Ground state of a quantum graph with four independent loops and five Dirichlet ends

The wires are AB, AC, AE, BD, CE, CF, DE, DG, FG, FH, FI, HI, BO, EO, GO, HO, IO of length 1. On each, the Hamiltonian is −d²/dx². At an end marked O, ψ = 0. At the vertices A to I, ψ is continuous and its outgoing slopes add up to zero. Bound the lowest level λ₁.

Bounds are rounded outwards (lower ones down, upper ones up), and the tabulated energies are rounded up. Gaps come from the printed bounds.

The total length is 17, and every point has two routes to O that share no wire, so rearrangement onto an interval gives λ₁ ≥ π²/289 ≥ 0.0341.

The torsion function w solves −w″ = 1. Its vertex values, named after the vertices, obey Σ(own − neighbour's)/ℓ = Σℓ/2, summed over a vertex's wires, of lengths ℓ:

6A − 2B − 2C − 2E = 3
−2A + 6B − 2D = 3
−2A + 6C − 2E − 2F = 3
−2B + 6D − 2E − 2G = 3
−A − C − D + 4E = 2
−C + 4F − G − H − I = 2
−2D − 2F + 6G = 3
−2F + 6H − 2I = 3
−2F − 2H + 6I = 3

So (A, B, C, D, E, F, G, H, I) = (2684, 2022, 2758, 2398, 2288, 2318, 1900, 1651, 1651)/656.

wire | ℓ | w, with x from the first end | maximum | ∫w | ∫w²
AB | 1 | 671/164 − 167x/328 − x²/2 | 4.091 at A | 3.670 | 13.56
AC | 1 | 671/164 + 201x/328 − x²/2 | 4.279 at x = 201/328 | 4.231 | 17.91
AE | 1 | 671/164 − 17x/164 − x²/2 | 4.091 at A | 3.873 | 15.03
BD | 1 | 1011/328 + 44x/41 − x²/2 | 3.655 at D | 3.452 | 11.95
CE | 1 | 1379/328 − 71x/328 − x²/2 | 4.204 at C | 3.929 | 15.48
CF | 1 | 1379/328 − 7x/41 − x²/2 | 4.204 at C | 3.952 | 15.66
DE | 1 | 1199/328 + 109x/328 − x²/2 | 3.711 at x = 109/328 | 3.655 | 13.36
DG | 1 | 1199/328 − 85x/328 − x²/2 | 3.655 at D | 3.359 | 11.33
FG | 1 | 1159/328 − 45x/328 − x²/2 | 3.534 at F | 3.298 | 10.91
FH | 1 | 1159/328 − 339x/656 − x²/2 | 3.534 at F | 3.108 | 9.75
FI | 1 | 1159/328 − 339x/656 − x²/2 | 3.534 at F | 3.108 | 9.75
HI | 1 | 1651/656 + x/2 − x²/2 | 2.642 at x = 1/2 | 2.600 | 6.76
BO | 1 | 1011/328 − 847x/328 − x²/2 | 3.082 at B | 1.624 | 3.43
EO | 1 | 143/41 − 245x/82 − x²/2 | 143/41 at E | 1.827 | 4.35
GO | 1 | 475/164 − 393x/164 − x²/2 | 2.896 at G | 1.532 | 3.05
HO | 1 | 1651/656 − 1323x/656 − x²/2 | 2.517 at H | 1.342 | 2.33
IO | 1 | 1651/656 − 1323x/656 − x²/2 | 2.517 at I | 1.342 | 2.33

For a positive function, the least value of −w″/w is a lower bound (Barta), so λ₁ ≥ 1/max w ≥ 0.2336. As a trial state, w gives λ₁ ≤ ∫w/∫w² ≈ 49.90/166.9, at most 0.2990.

Grounding one more vertex (ψ = 0 there) gives a lowest level of at most λ₂. The new torsion function peaks at 2.431 for A, 3.048 for B, 2.170 for C, 2.809 for D, 2.401 for E, 2.785 for F, 3.316 for G, 3.693 for H and 3.693 for I. With C grounded it has A = 14/9, B = 73/42, D = 136/63, E = 10/7, F = 223/126, G = 38/21, H = 103/63, I = 103/63 and peaks on DG, so Barta gives λ₂ ≥ 0.460.

With more digits, the energy of w is 49.904472/166.94737 ≈ 0.2989234, and its variance is 17/166.94737 − 0.2989234² ≈ 0.012473. Temple's bound is 0.2989234 − 0.012473/(0.46 − 0.2989234), so λ₁ ≥ 0.2214, no better than Barta's 0.2336. Each further step solves −v″ = w and replaces w by v. The table gives its energy and variance, and Temple's bound both with λ₂ ≥ 0.46 and with λ₂ ≥ 0.816, which an exact count of levels proves.

step | upper | variance | lower, with 0.46 | with 0.816 | smaller gap/upper | time so far
1 | 0.29893 | 0.012473 | 0.2214 | 0.2748 | 8.1% | <1 ms
2 | 0.29524 | 0.00020 | 0.29402 | 0.29485 | 0.13% | 3 ms
3 | 0.294955 | 2.1×10⁻⁵ | 0.294827 | 0.294914 | 0.014% | 5 ms
4 | 0.2949207 | 2.63×10⁻⁶ | 0.2949047 | 0.2949156 | 0.0017% | 7 ms